Model of an ion on its second red and first blue sidebands with a Stark term: second level of a sector

A doublet (σz = ±1, σ₊ = σ₋† = |↑⟩⟨↓|) couples to an untruncated oscillator a. In units of a's quantum,
H = a†a + σz − 0.5σz a†a + 0.4(a²σ₊ + a†²σ₋) + (a†σ₊ + aσ₋).
Enclose the second-lowest eigenvalue E among the states that H connects to |0,↓⟩ (no quanta).

Bounds are rounded outwards (lower ones down, upper ones up). Gaps come from the printed numbers.

a²σ₊ annihilates |0,↓⟩, and a†σ₊ and a†²σ₋ alternately generate |0,↓⟩, |1,↑⟩, |3,↓⟩, |4,↑⟩, |6,↓⟩, …. In this chain d(n) = ⟨n|H|n⟩ and β(n) = ⟨n−1|H|n⟩², counting sites from 0.
|3j,↓⟩: d(2j) = 3j − 1 + 0.5(3j) = 4.5j − 1, β(2j) = 0.16(3j)(3j−1).
|3j+1,↑⟩: d(2j+1) = (3j+1) + 1 − 0.5(3j+1) = 1.5j + 1.5, β(2j+1) = 3j+1.
Thus d = −1, 1.5, 3.5, 3, 8, 4.5, 12.5, 6, … and β = 0, 1, 0.96, 4, 4.8, 7, 11.52, 10, ….

For any weight q > 0, a link can lower the energy by at most qψ(n)² + (β/q)ψ(n−1)², by a completed square. So H ≥ diag R, with R(n) = d(n) − q(n) − β(n+1)/q(n+1) and q(0) = 0. For the tail, q(2j) = 0.8(3j) and q(2j+1) = 0.25(3j+1) give
R(2j) = 4.5j − 1 − 0.8(3j) − 4 = 2.1j − 5,
R(2j+1) = 1.5j + 1.5 − 0.25(3j+1) − 0.2(3j+2) = 0.15j + 0.85.
Beyond site 10, R(n) ≥ R(11) = 1.6 ≥ x = 0.452, so there the pivots of H − x, eliminated inwards by p(n) = d(n) − x − β(n+1)/p(n+1), are at least q(n). From q(11) = 4, rounding down:
p(10): 21.048 − 16/4 → 17.048
p(9): 7.048 − 33.6/17.048 → 5.077
p(8): 16.548 − 13/5.077 → 13.987
p(7): 5.548 − 21.12/13.987 → 4.038
p(6): 12.048 − 10/4.038 → 9.571
p(5): 4.048 − 11.52/9.571 → 2.844
p(4): 7.548 − 7/2.844 → 5.086
p(3): 2.548 − 4.8/5.086 → 1.604
p(2): 3.048 − 4/1.604 → 0.554
p(1): 1.048 − 0.96/0.554 → −0.685
p(0): −1.452 + 1/0.685 → 0.007
With one negative pivot, Sylvester's law of inertia allows at most one level below x, so E ≥ 0.452.

Cutting the chain after site 10 can only raise each level (Ritz). At x = 0.454, rounding up:
p(10): 21.046 → 21.046
p(9): 7.046 − 33.6/21.046 → 5.45
p(8): 16.546 − 13/5.45 → 14.161
p(7): 5.546 − 21.12/14.161 → 4.055
p(6): 12.046 − 10/4.055 → 9.58
p(5): 4.046 − 11.52/9.58 → 2.844
p(4): 7.546 − 7/2.844 → 5.085
p(3): 2.546 − 4.8/5.085 → 1.603
p(2): 3.046 − 4/1.603 → 0.551
p(1): 1.046 − 0.96/0.551 → −0.696
p(0): −1.454 + 1/0.696 → −0.017
Two are negative, so E < 0.454.

Likewise, with more digits and enough sites to converge, for levels 1 to 3:
level | uncoupled | lower | upper
1 | −1 | −1.3804 | −1.3803
2 | 1.5 | 0.4526 | 0.4527
3 | 3 | 1.5858 | 1.5859
Levels 2 and 3 stay at least 1.13 apart.

Levels 1 to 3 have the mean spacing D ≈ 1.48. Each row is a separate certificate, whose pivots keep more digits than the worked ones.
last site kept | lower (pivots) | upper (chain cut there) | gap/D | time
1 | −2.90 (tail) | 1.86 | 3.2 | 2 ms
3 | −0.80 (tail) | 0.85 | 1.1 | 3 ms
5 | 0.418 | 0.507 | 0.060 | 4 ms
8 | 0.4516 | 0.4538 | 0.0015 | 3 ms
12 | 0.4526321 | 0.4526358 | 2.5e-6 | 4 ms
15 | 0.452633674 | 0.452633710 | 2.4e-8 | 4 ms
(tail): set by the least R further out.

The uncertified eigenvector's largest weights are 43.0% on |4,↑⟩, 27.6% on |3,↓⟩ and 8.8% on |1,↑⟩, with ⟨a†a⟩ ≈ 3.74 and ⟨σz⟩ ≈ 0.185.